Bose–Hubbard model on the sawtooth chain at filling 1/2

Each site of the infinite sawtooth chain (a base chain of A sites, with a tip B joined to both ends of each base bond) holds any number of bosons, n = b†b. An A site (1/2 of all) has 2 tip bonds and 2 base bonds, and a B site has 2 tip bonds.
H = −Σ_tip K_ij − Σ_base K_ij + Σ u_i, with K_ij = b_i†b_j + h.c. and u = 10n(n − 1).
Bound e, the lowest energy per site at mean density ⟨n⟩ = 1/2.

Bounds and percentage ranges are rounded outwards (lower ends down, upper ends up). Gaps and other percentages come from the printed numbers.

Anderson's bound writes H as a sum of overlapping cluster Hamiltonians h, each at least its lowest level. Single bonds need no chemical potential here. Each h conserves N = Σ n, so small N can be diagonalized (levels at or near the minimum are rounded down, to certified floors). For the tail of large N, h is bounded by a sum of one-site floors, since ±K_ij ≤ n_i + n_j.
A tip bond, from A to B, has h = −K₁₂ + ¼u₁ + ½u₂. On |0, 2⟩, |1, 1⟩, |2, 0⟩ it is [10, −√2, 0; −√2, 0, −√2; 0, −√2, 5]. For N = 0…2 the lowest levels are 0, −1.0001, −0.55. For whole n the floor is 2.5n² − 3.5n ≥ 5n − 7 on A and 5n² − 6n ≥ 5n − 6 on B, so h ≥ 5N − 13, which is at least 2 from N = 3 on.
A base bond has h = −K₁₂ + ¼(u₁ + u₂). On |1, 1⟩, |2, 0⟩ (symmetrized) it is [0, −2; −2, 5]. For N = 0…2 the lowest levels are 0, −1.0001, −0.702. For whole n the floor is 2.5n² − 3.5n ≥ 3n − 4 on each end, so h ≥ 3N − 8, which is at least 1 from N = 3 on.
So e ≥ −1.0001 + 1/2 × (−1.0001) ≥ −1.501.

For the star of bonds around an A site, let h be 0.76u + 0.42n at the centre, plus the mean of u + 0.59n − 2K over its 2 tip neighbours, plus the mean of 0.24u + 0.17n − K over its 2 base neighbours. For N = 0…6 the lowest levels are 0, −1.25, −1.561, −1.5617, −1.229, −0.045, 2.246. For whole n the floor is 7.6n² − 10.18n ≥ 2n − 4.58 on the centre, 5n² − 5.705n ≥ 2n − 2.705 on each of 2 tips and 1.2n² − 1.615n ≥ 2n − 2.43 on each of 2 tips, so h ≥ 2N − 14.85, which is at least −0.85 from N = 7 on. The stars add up to H with u replaced by u + 0.59n, so e ≥ −0.295 + 1/2 × (−1.5617) ≥ −1.076.

Trial states bound e from above. The best Gutzwiller product of one-site states that was found has probabilities P(0), P(1), … ≈ 0.478, 0.511, 0.011, <0.001, … with |⟨b⟩| = 0.60 on A, and 0.535, 0.462, 0.003, <0.001, … with |⟨b⟩| = 0.55 on B. From its unrounded amplitudes, on-site energy 0.1337 and hopping −1.0155 give e ≤ −0.881. Products of clusters of 2 sites, holding 1/2 of the tip bonds, give −0.909. Matrix-product states of bond dimension 2, 4, 8 and 12 give −0.989, −1.003, −1.005 and −1.005.

In the table, a cluster's bonds first have equal weights within a class, each with its share of its ends. Then each u, n and bond gets its own weight. The chemical potential is optimized for every entry. Sectors up to the listed N (lower for a row's smaller clusters) are certified one by one, on symmetric states, which hold the lowest level by Perron–Frobenius. A double star is a bond and every bond that touches it. A star's rim is the bonds among its tips. 'With all neighbours' adds every adjacent site, and all bonds among them. A ball of radius 2 has the sites within two steps of one, and their bonds. Gaps from the reweighted bounds to −1.005 are relative to T = 1.13, the size of the hopping energy in the matrix-product state.
clusters | sites | N ≤ | states in the largest sector | e ≥ (equal) | e ≥ (reweighted) | gap | seconds
bonds | 2, 2 | 24 | 25 | −1.501 | −1.501 | 44% | 0.2
triangles | 3 | 5 | 12 | −1.146 | −1.146 | 12% | 0.04
stars | 5, 3 | 8 | 175 | −1.110 | −1.076 | 6.3% | 0.3
stars with their rims | 5, 3 | 8 | 255 | −1.111 | −1.068 | 5.6% | 0.4
double stars | 5, 7 | 10 | 4032 | −1.063 | −1.043 | 3.4% | 2
triangles with all neighbours | 7 | 10 | 4032 | −1.059 | −1.041 | 3.2% | 1
bonds with all neighbours | 5, 7 | 10 | 4032 | −1.070 | −1.041 | 3.2% | 1
balls of radius 2 | 9, 7 | 13 | 101850 | −1.053 | −1.029 | 2.1% | 49

Once averaged over the lattice's symmetries, a state has the same ⟨n⟩, ⟨u⟩ and ⟨K⟩ throughout each class, and reweighting exploits that. The optimum of the equally weighted balls of radius 2 has these uncertified averages (leaving out a cluster whose bonds' best weights are nearly 0, where any missing share lies):
part | averages | its best share of the class's u or K
α: 1 A site of degree 4 | ⟨n⟩ = 0.50, ⟨u⟩ = 0.16 | 0.39
β: 2 B sites of degree 2 | ⟨n⟩ = 0.39, ⟨u⟩ = 0.03 | 0.71
γ: 2 A sites of degree 4 | ⟨n⟩ = 0.51, ⟨u⟩ = 0.16 | 0.52
δ: 2 B sites of degree 2 | ⟨n⟩ = 0.41, ⟨u⟩ = 0.03 | 0.28
ε: 2 A sites of degree 2 | ⟨n⟩ = 0.51, ⟨u⟩ = 0.13 | 0.08
2 tip bonds α–β | ⟨K⟩ = 0.71 | 0.41
2 base bonds α–γ | ⟨K⟩ = 0.72 | 0.72
2 tip bonds β–γ | ⟨K⟩ = 0.72 | 0.29
2 tip bonds γ–δ | ⟨K⟩ = 0.71 | 0.25
2 base bonds γ–ε | ⟨K⟩ = 0.78 | 0.27
2 tip bonds δ–ε | ⟨K⟩ = 0.81 | 0.04
After reweighting, ⟨u⟩ = 0.19 on A sites, ⟨u⟩ = 0.05 on B sites, ⟨K⟩ = 0.76 on tip bonds and ⟨K⟩ = 0.77 on base bonds. Leaving the weights of n, of u or of the bonds unoptimized gives −1.035, −1.042 or −1.052. With all weights free, also making equivalent sites agree on every P(n) up to n = 4 adds nothing visible. Thus −1.029 ≤ e ≤ −1.005, and the Gutzwiller bound is too high by 10% to 14% of T.

With the hopping scaled by s, using reweighted triangles with all neighbours:
s | e ≥ | Gutzwiller e ≤ | its largest |⟨b⟩|
1/4 | −0.235 | −0.195 | 0.53
1/2 | −0.488 | −0.407 | 0.55
3/4 | −0.757 | −0.636 | 0.58
5/4 | −1.338 | −1.143 | 0.62
3/2 | −1.647 | −1.420 | 0.64
2 | −2.294 | −2.014 | 0.67
As e is concave in s, the true hopping energy at s = 1 is at least (−1.647 + 1.005)/0.5 = −1.284 and at most (−1.005 + 0.488)/0.5 = −1.034.